Eight strictly correlated electrons in a dome-shaped dot with a power-law core

In the continuous plane, eight electrons have a density ρ that is the sum of a part ∝ (1 + r²/4)⁻⁵, holding 3, and a part ∝ (1 − r²/100)^(3/2) for r < 10, holding 5. Pairs at distance d repel with w = 1/√(d² + 1). V is the least mean repulsion of any plan, a joint distribution of the 8 positions with density ρ.

Bounds on V are rounded outwards (lower ones down, upper ones up), and percentages come from the printed numbers unless stated otherwise.

A first bound uses only ∫r²ρ = 3·(4/3) + 5·(200/7) = 1028/7. As Σ_{i<j} d² = 8Σ|r_i|² − |Σr_i|², the mean d² of the 28 pairs is at most (2/7)·(1028/7) ≈ 41.96, and since w is falling and convex in d², V is at least 28 times w at that d²: V ≥ 4.27.

Upper bounds. The mean number N(r) within r is 1, 2, … at r = 0.632, 1.05, 1.69, 2.97, 4.30, 5.54, 6.89. Cut ρ into 1600 thin annuli of equal weight, deal them into 200 equally likely configurations, optimize each one's angles and rotate it at random. Placing electrons at N(r) = t, 1 + t, 2 + t, … for 0 < t < 1 gives V ≤ 6.4552, the zigzag t, 2 − t, 2 + t, 4 − t, 4 + t, … gives 6.4214, and annealing the deal gives 6.4161 (5 s).

Lower bounds. Suppose w ≥ g = u(r) + u(r′) + Σ_{l≤L} K_l(r, r′) cos lθ at all radii and mutual angles θ, where each kernel K_l is positive semidefinite. Summed over all pairs and self-pairs, its term is a sum of squared multipole moments, which average at least those of ρ (zero for l > 0). So V ≥ 7∫ρu + ½∬ρρK₀ − ½Σ∫ρK_l(r, r). A semidefinite program finds g in 18 radial splines, and interval arithmetic checks it everywhere, lowering it slightly where needed. Gaps to the best plan are relative to its repulsion:
L | unknowns | V ≥ | gap | time | g at r = r′ = 3
0 | 171 | 5.4820 | 15% | 4 s | 0.164
1 | 342 | 6.2884 | 2.0% | 6 s | 0.224 + 0.071 cos θ
2 | 513 | 6.4019 | 0.22% | 6 s | 0.249 + 0.104 cos θ + 0.020 cos 2θ
3 | 684 | 6.4099 | 0.097% | 7 s | 0.254 + 0.113 cos θ + 0.025 cos 2θ + 0.004 cos 3θ
4 | 855 | 6.4101 | 0.094% | 11 s | 0.254 + 0.112 cos θ + 0.025 cos 2θ + 0.004 cos 3θ
Terms of g under 0.0005 in size are left out.

So 6.4101 ≤ V ≤ 6.4161. What follows is uncertified. In the best plan, multipole fluctuations account for 8% of the unrounded gap (l = 0), 13% (l = 1), 9% (l = 2) and 7% (l = 3). The rest is any other l, w − g on the plan's pairs, and discretization.

The bound's derivative approximates the Kantorovich potential v = δV/δρ; a trap −v would balance the repulsion. The last three columns are averages over the best plan, for an electron at r and for the count within r:
r | N(r) | ρ | v − v(8.5) | outward force | distance to nearest neighbour | count's variance
0.26 | 0.20 | 0.92 | 2.08 | 0.25 | 1.1 | 0.16
0.47 | 0.61 | 0.77 | 2.02 | 0.38 | 1.3 | 0.24
0.77 | 1.35 | 0.52 | 1.89 | 0.48 | 1.2 | 0.23
1.1 | 2.11 | 0.29 | 1.72 | 0.52 | 1.4 | 0.30
1.6 | 2.90 | 0.12 | 1.47 | 0.48 | 1.6 | 0.14
2.4 | 3.60 | 0.047 | 1.12 | 0.38 | 2.3 | 0.26
3.5 | 4.38 | 0.034 | 0.763 | 0.27 | 3.0 | 0.24
4.5 | 5.16 | 0.028 | 0.528 | 0.20 | 3.8 | 0.34
5.4 | 5.89 | 0.024 | 0.365 | 0.16 | 4.5 | 0.17
6.4 | 6.66 | 0.018 | 0.220 | 0.13 | 5.1 | 0.24
7.6 | 7.42 | 0.011 | 0.0830 | 0.10 | 5.8 | 0.24
8.5 | 7.80 | 0.0058 | 0 | 0.086 | 6.7 | 0.16

How closely the rounded series for g follow w at r = r′ = 3 (rounded and not yet lowered, they can slightly exceed it):
θ | w | L = 1 | L = 2 | L = 4
15° | 0.787 | 0.293 | 0.367 | 0.387
30° | 0.541 | 0.285 | 0.349 | 0.363
45° | 0.399 | 0.274 | 0.323 | 0.330
60° | 0.316 | 0.260 | 0.291 | 0.294
75° | 0.264 | 0.242 | 0.259 | 0.259
90° | 0.229 | 0.224 | 0.229 | 0.229
105° | 0.206 | 0.206 | 0.205 | 0.206
120° | 0.189 | 0.189 | 0.187 | 0.190
150° | 0.170 | 0.163 | 0.169 | 0.170
180° | 0.164 | 0.153 | 0.165 | 0.163

Each program's dual is a relaxed pair distribution. In any plan 8 + 2⟨Σ_{i<j} cos lθ⟩ is a mean square, but these distributions need to keep it nonnegative only for l ≤ L:
l | L = 1 | L = 2 | L = 4 | plan
1 | 0.1 | 0.2 | 0.3 | 0.3
2 | −39 | 1.0 | 0.5 | 0.7
3 | 26 | −21 | 5 | 6
4 | 40 | 31 | 21 | 27
5 | −12 | −4 | 7 | 5
6 | −5 | 23 | 10 | 7

Some of the plan's configurations, as radii and angles from the outermost, with their repulsion before rounding:
6.6 at 0°, 5.8 at 167°, 5.6 at 273°, 4.5 at 82°, 1.7 at 221°, 1.5 at 349°, 0.99 at 110°, 0.18 at 277°: repulsion 6.40
8.2 at 0°, 6.0 at 113°, 5.3 at 203°, 3.4 at 294°, 2.3 at 32°, 1.2 at 128°, 0.98 at 232°, 0.32 at 357°: repulsion 6.42
7.5 at 0°, 6.8 at 162°, 4.1 at 244°, 4.0 at 78°, 2.3 at 323°, 1.4 at 163°, 0.76 at 53°, 0.42 at 261°: repulsion 6.45
9.1 at 0°, 5.8 at 144°, 4.9 at 230°, 3.2 at 60°, 2.8 at 317°, 1.1 at 139°, 0.85 at 243°, 0.51 at 18°: repulsion 6.38
8.2 at 0°, 6.4 at 156°, 4.5 at 241°, 3.6 at 72°, 2.5 at 326°, 1.3 at 154°, 0.64 at 255°, 0.59 at 43°: repulsion 6.43